Bounds from concavity in the two-orbital Kanamori model on the cross-linked ladder at n = 2

Spin-½ electrons move on an infinite one-dimensional lattice with sites A and B in each cell. Each site i also has a second orbital, labelled i′. Each cell's bonds, with the far end's cell offset in brackets, are of three types:
  α (legs): A–A(1), B–B(1), with t = 1, t′ = 1
  β (rungs): A–B, with t = 0.5, t′ = 0.5
  γ (diagonals): A–B(1), B–A(1), with t = −0.2, t′ = −0.2
Each site has five bonds.

  H = Σ_bonds [−t T_ij − t′ T_i′j′] + Σ_sites [U d_i + U₂ d_i′ + U′ n_i n_i′ − J_H(2 S_i·S_i′ + (1/2) n_i n_i′ − P_ii′)],

with T_ij = Σ_σ (c†_iσ c_jσ + h.c.), n_i = n_i↑ + n_i↓, d_i = n_i↑ n_i↓, S_i the spin at i and P_ij = c†_i↑ c†_i↓ c_j↓ c_j↑ + h.c. Here U = 2, U₂ = 2, U′ = 1.6 and J_H = 0.2. There are n = 2 electrons per site, or 4 per cell, and e is the ground-state energy per site. Let x = 0.5 be the hopping on the β bonds. What do energy bounds at other values of x prove about w = ⟨∂H/∂x⟩ per site, in any ground state at x = 0.5?

Bounds on e and w are rounded outwards (lower ones down, upper ones up). Gaps come from the printed numbers.

Here w = −0.5⟨T_ij on β bonds⟩, averaged over equivalent terms. The ground state at x = 0.5 is a trial state at any other x, so e(x) ≤ e(0.5) + (x − 0.5)w. A lower bound at a larger x therefore limits w from below, and one at a smaller x from above.

Lower bounds come from Anderson's argument. In a symmetry-averaged state equivalent terms have equal means, so one cell of H − μ Σ (n_i + n_i′) has the same mean as any cluster operator h with the same total coefficient for each type of term. That mean is at least the lowest level of h over all particle numbers. All sites are equivalent. The coefficients are optimized on the sites A0 B0 A1, and then on A0 B0 A1 B1, in 3 s a point. Sites are named by position, so B1 is site B of cell 1. Upper bounds are from matrix-product states of bond dimension up to 56. The gap between the two is given relative to the energy that the upper bound gains over uncorrelated sites, filled at random so as to minimize just the on-site terms.

At x = 0.5, with sites numbered from 1 as listed, the coefficients on three sites, at μ = 0.71, round to
  h = −2 T_13 − 2 T_1′3′ − 0.5 T_12 − 0.5 T_1′2′ + 0.4 T_23 + 0.4 T_2′3′ + 0.28 P_11′ + 0.12 P_33′ − 0.58 S_1·S_1′ − 0.22 S_3·S_3′ + 2.69 d_1 + 1.31 d_3 + 2.69 d_1′ + 1.31 d_3′ + 1.97 n_1 n_1′ + 1.03 n_3 n_3′ − 1.52 n_1 + 0.09 n_2 + 0.01 n_3 − 1.52 n_1′ + 0.09 n_2′ + 0.01 n_3′.
With 0, 1, 2, … electrons the lowest levels are about 0.00, −2.91, −4.99, −6.03, −6.448, −6.453, −6.457, −6.457, −6.456, −2.44, 2.18, 7.83, 14.32. The proved minimum gives e ≥ [−6.4575 + 0.71 × 4]/2 ≥ −1.809.

At x = 1, the coefficients on three sites, at μ = 1.37, round to
  h = −2 T_13 − 2 T_1′3′ − T_12 − 0.5 T_1′2′ + 0.4 T_23 + 0.4 T_2′3′ + 0.28 P_11′ + 0.12 P_33′ − 0.56 S_1·S_1′ − 0.24 S_3·S_3′ + 2.94 d_1 − 0.06 d_2 + 1.12 d_3 + 2.38 d_1′ + 1.62 d_3′ + 1.93 n_1 n_1′ − 0.01 n_2 n_2′ + 1.08 n_3 n_3′ − 2.23 n_1 + 0.2 n_2 − 0.71 n_3 − 2.04 n_1′ + 0.13 n_2′ − 0.83 n_3′.
The levels are about 0.00, −3.71, −6.45, −8.28, −9.441, −9.440, −9.444, −9.446, −9.446, −6.01, −1.92, 3.04, 9.04. The proved minimum gives e ≥ [−9.4462 + 1.37 × 4]/2 ≥ −1.984. A separate certificate, not shown, has less rounded coefficients, and its own minimum over all particle numbers gives −1.981.

The table's other lower bounds, including all those on 4 sites, come from separate certificates that are not shown. Unless stated otherwise, what follows uses the better lower bound in each row.
x | lower bound, 3 sites | lower bound, 4 sites | upper bound | uncorrelated sites | gap
0 | −1.808 | −1.697 | – | – | –
0.125 | −1.798 | −1.697 | – | – | –
0.25 | −1.790 | −1.697 | 0.095 | 1.400 | 137%
0.375 | −1.790 | −1.698 | – | – | –
0.5 | −1.809 | −1.698 | 0.030 | 1.400 | 126%
0.75 | −1.882 | −1.700 | – | – | –
1 | −1.981 | −1.702 | −0.137 | 1.400 | 102%
1.5 | −2.240 | −1.711 | – | – | –
2 | −2.562 | −1.770 | – | – | –

The chords from x = 0.5 are:
  to 0: w ≤ (0.030 + 1.697)/0.5 ≤ 3.454
  to 0.125: w ≤ (0.030 + 1.697)/0.375 ≤ 4.606
  to 0.25: w ≤ (0.030 + 1.697)/0.25 ≤ 6.908
  to 0.375: w ≤ (0.030 + 1.698)/0.125 ≤ 13.824
  to 0.75: w ≥ (−1.700 − 0.030)/0.25 ≥ −6.920
  to 1: w ≥ (−1.702 − 0.030)/0.5 ≥ −3.464
  to 1.5: w ≥ (−1.711 − 0.030) ≥ −1.741
  to 2: w ≥ (−1.770 − 0.030)/1.5 ≥ −1.200
So −1.200 ≤ w ≤ 3.454, from x = 2 and 0. The trial state has −0.202 (uncertified). With three sites the range is −1.728 to 3.676. The short chord to 0.75 is not the best, and over so small a step the gap 1.728 amounts to 6.9 in w.

At x = 0.25 the best chords go to 2 and 0: w ≥ (−1.770 − 0.095)/1.75 ≥ −1.066 and w ≤ (0.095 + 1.697)/0.25 ≤ 7.168, against −0.009 in the trial state.
At x = 1 the best chords go to 2 and 0: w ≥ (−1.770 + 0.137) ≥ −1.633 and w ≤ (−0.137 + 1.697) ≤ 1.560, against −0.425 in the trial state.
These two ranges overlap, so they do not prove that w changes at all. Concavity also fills in the table: e(0.625) is at least the average of −1.698 and −1.700, so at least −1.699, and at most 0.030 + 0.125 × (3.454) ≤ 0.462.